A sum of squares for two coupled anharmonic coordinates

(a) A particle in two dimensions has H = −∇² + V with V = 4x⁴ + 2y⁴ + 9xy (ħ²/2m = 1). E₀ is its lowest energy. Enclose E₀ between a sum of squares and a Gaussian.
(b) As in (a), with V = 4x⁴ + 4y⁴ + 9xy.
(c) As in (a), with V = 4x⁴ + 9y⁴ + 9xy.

Bounds are rounded outwards (lower ones down, upper ones up). Gaps and percentages come from the rounded numbers as printed.

(a) For any real vector field W, H = ΣAᵢ†Aᵢ + U with Aᵢ = ∂ᵢ + Wᵢ and U = V + div W − |W|². So E₀ ≥ min U.

W = (x, y) has div W = 2 and |W|² = x² + y², so
  U = 4x⁴ + 2y⁴ − x² + 9xy − y² + 2
    = 4(x² − 3y²/8 − 3/8)² + (23/16)(y² − 33/23)² + 3(xy + 5/6)² + 2(x + y)² − 995/276
and E₀ ≥ −995/276 > −3.61.

W = (2x + 4y/3, 4x/3 + 4y/3) has div W = 10/3 and |W|² = 52x²/9 + 80xy/9 + 32y²/9, so
  U = 4x⁴ + 2y⁴ − 52x²/9 + xy/9 − 32y²/9 + 10/3
    = 4(x² − y²/24 − 13/18)² + (287/144)(y² − 20/21)² + (1/3)(xy + 1/6)² − 431/756
and E₀ ≥ −431/756 > −0.58.

Upper bound. Let ψ² be Gaussian with covariance C = [[α, κ], [κ, β]] and mean 0, so that its kinetic energy is tr C⁻¹/4. Here ⟨V⟩ = 12α² + 6β² + 9κ. With α = 1/3, β = 1/3 and κ = −1/6, E₀ ≤ (1 + 1) + (4/3 + 2/3 − 3/2) = 5/2 = 2.5.

So −0.58 ≤ E₀ ≤ 2.50, a gap of 54% of the zero-point energy (5.70). Numerically (uncertified) E₀ ≈ 2.120. On the same scale the lower bounds −3.61 and −0.58 miss it by 101% and 47%, and the upper by 6.7%.

(b) W = (x, y) has div W = 2 and |W|² = x² + y², so
  U = 4x⁴ + 4y⁴ − x² + 9xy − y² + 2
    = 4(x² − y²/2 − 3/8)² + 3(y² − 3/4)² + 4(xy + 5/8)² + 2(x + y)² − 29/16
and E₀ ≥ −29/16 > −1.82.

W = (5x/3 + 4y/3, 4x/3 + 5y/3) has div W = 10/3 and |W|² = 41x²/9 + 80xy/9 + 41y²/9, so
  U = 4x⁴ + 4y⁴ − 41x²/9 + xy/9 − 41y²/9 + 10/3
    = 4(x² − y²/24 − 41/72)² + (575/144)(y² − 41/69)² + (1/3)(xy + 1/6)² + 511/828
and E₀ ≥ 511/828 > 0.61.

Upper bound. Here ⟨V⟩ = 12α² + 12β² + 9κ. With α = 1/4, β = 1/4 and κ = −1/8, E₀ ≤ (4/3 + 4/3) + (3/4 + 3/4 − 9/8) = 73/24 < 3.05.

So 0.61 ≤ E₀ ≤ 3.05, a gap of 46% of the zero-point energy (5.33). Numerically (uncertified) E₀ ≈ 2.795. On the same scale the lower bounds −1.82 and 0.61 miss it by 87% and 41%, and the upper by 4.8%.

(c) W = (x, y) has div W = 2 and |W|² = x² + y², so
  U = 4x⁴ + 9y⁴ − x² + 9xy − y² + 2
    = 4(x² − 3y²/8 − 1/2)² + (135/16)(y² − 44/135)² + 3(xy + 1/2)² + 3(x + y)² − 349/540
and E₀ ≥ −349/540 > −0.65.

W = (3x/2 + 5y/4, 5x/4 + 2y) has div W = 7/2 and |W|² = 61x²/16 + 35xy/4 + 89y²/16, so
  U = 4x⁴ + 9y⁴ − 61x²/16 + xy/4 − 89y²/16 + 7/2
    = 4(x² − y²/16 − 61/128)² + (575/64)(y² − 297/920)² + (1/2)(xy + 1/4)² + 4781/2944
and E₀ ≥ 4781/2944 > 1.62.

Upper bound. Here ⟨V⟩ = 12α² + 27β² + 9κ. With α = 3/10, β = 1/5 and κ = −1/10, E₀ ≤ (1 + 3/2) + (27/25 + 27/25 − 9/10) = 94/25 = 3.76.

So 1.62 ≤ E₀ ≤ 3.76, a gap of 41% of the zero-point energy (5.23). Numerically (uncertified) E₀ ≈ 3.538. On the same scale the lower bounds −0.65 and 1.62 miss it by 80% and 37%, and the upper by 4.2%.